Weighted Anderson clusters for a spin-(½, 2) Heisenberg strip with two sites, three triangles and one square per cell

Each cell n ∈ ℤ has spins aₙ and bₙ of lengths ½ and 2 (ħ = 1), and

H = Σₙ [−aₙ·bₙ − bₙ·aₙ₊₁ − aₙ·aₙ₊₁ − aₙ·aₙ₊₂ + 0.5 bₙ·bₙ₊₁].

Bound the ground-state energy per cell, e, by sharing each coupling among its copies in a finite cluster, equally and then optimally.

Gaps come from the printed, rounded bounds.

If the translates of K add up to H, then e is at least K's lowest level. All bounds are verified and rounded outwards. On the consecutive sites a₁, b₁, a₂, b₂, a₃ (written a₁…a₃), equal shares give

K = −(1/2) (a₁·b₁ + a₂·b₂ + b₁·a₂ + b₂·a₃ + a₁·a₂ + a₂·a₃) − a₁·a₃ + (1/2) b₁·b₂.

The lowest sectors of K begin at −3.475 for total spin ½ (6 multiplets), −3.8343 for 3/2 (8), −3.726 for 5/2 (8) and −3.139 for 7/2 (7). The lowest is a root of 16λ³ + 108λ² + 200λ + 81. So e ≥ −3.835.

The lowest multiplet has ⟨a₁·b₁⟩ = 0.64 and ⟨a₂·b₂⟩ = 0.05; ⟨b₁·a₂⟩ = 0.05 and ⟨b₂·a₃⟩ = 0.64. To first order, moving part of a negative coupling to a copy with a lower mean raises the level. Optimizing and rounding gives

K = −a₂·b₂ − b₁·a₂ − 0.5 a₁·a₂ − 0.5 a₂·a₃ − a₁·a₃ + 0.5 b₁·b₂.

The lowest sectors of K begin at −2.890 for total spin ½, −3.5 for 3/2, −3.5 for 5/2 and −3 for 7/2. So e ≥ −3.5.

Matrix-product states of bond dimension χ give e ≤ −3.037 (χ = 2), −3.089 (χ = 4), −3.104 (χ = 8), −3.106 (χ = 16) and −3.107 (χ = 32 to 48). For 6 of the 8 clusters tried, picked by their results, the table has the lower bound with equal shares, that level's total spin, and the bound with optimized shares. A gap is the distance to −3.107 as a fraction of |e| ≈ 3.107.

cluster | spins | states | equal shares | total spin | gap | optimized | gap | time
a₁…a₃ | 5 | 200 | −3.835 | 3/2 | 23% | −3.5 | 13% | 0.05 s
a₁…b₃ | 6 | 1000 | −3.533 | 7/2 | 14% | −3.296 | 6.1% | 0.2 s
a₁…a₄ | 7 | 2000 | −3.744 | 4 | 21% | −3.283 | 5.7% | 0.3 s
b₁…b₄ | 7 | 5000 | −3.223 | 5/2 | 3.7% | −3.199 | 3.0% | 0.5 s
a₁…b₄ | 8 | 10000 | −3.376 | 3 | 8.7% | −3.197 | 2.9% | 1 s
a₁…a₅ | 9 | 20000 | −3.461 | 7/2 | 11% | −3.196 | 2.9% | 5 s

So −3.196 ≤ e ≤ −3.107. The lower bound comes from the row a₁…a₅, by a separate certificate that is not printed. On a₁…a₄ optimizing gains 0.461. With the rest kept equal, reweighting aₙ·bₙ, bₙ·aₙ₊₁, aₙ·aₙ₊₁ and aₙ·aₙ₊₂ alone recovers over 99.9% of the unrounded gain; bₙ·bₙ₊₁ alone, under 0.1%.

On a₁…a₅, the rounded shares below, listed from left to right, prove e ≥ −3.199. This cluster's −3.196 in the table above uses the shares before rounding. At the optimum, some state of the lowest level gives all copies of a term one mean. The means are uncertified.

term | copies' means at equal shares | new shares | common mean at the optimum | trial state
aₙ·bₙ | 0.87, 0.01, 0.13, 0.38 | 0, −0.29, −0.44, −0.27 | 0.201 | 0.225
bₙ·aₙ₊₁ | 0.38, 0.13, 0.01, 0.87 | −0.27, −0.43, −0.3, 0 | 0.202 | 0.225
aₙ·aₙ₊₁ | 0.19, 0.24, 0.24, 0.19 | 0.13, −0.63, −0.62, 0.12 | 0.241 | 0.239
aₙ·aₙ₊₂ | 0.16, 0.23, 0.16 | −0.16, −0.68, −0.16 | 0.238 | 0.237
bₙ·bₙ₊₁ | −4.82, −4.57, −4.82 | 0.13, 0.24, 0.13 | −4.628 | −4.364

With coupling J on bₙ·bₙ₊₁, the cluster a₁…a₃ has these rounded best shares. The upper bounds use χ ≤ 16.

J | equal-share bound | shares of aₙ·bₙ | bₙ·aₙ₊₁ | aₙ·aₙ₊₁ | e ≥ | e ≤
0.25 | −2.539 | 0, −1 | −1, 0 | −0.5, −0.5 | −2.25 | −2.125
0.75 | −5.284 | 0, −1 | −1, 0 | −0.5, −0.5 | −5 | −4.229
1 | −6.747 | 0, −1 | −1, 0 | −0.5, −0.5 | −6.5 | −5.385
1.5 | −9.698 | 0, −1 | −1, 0 | −0.5, −0.5 | −9.5 | −7.727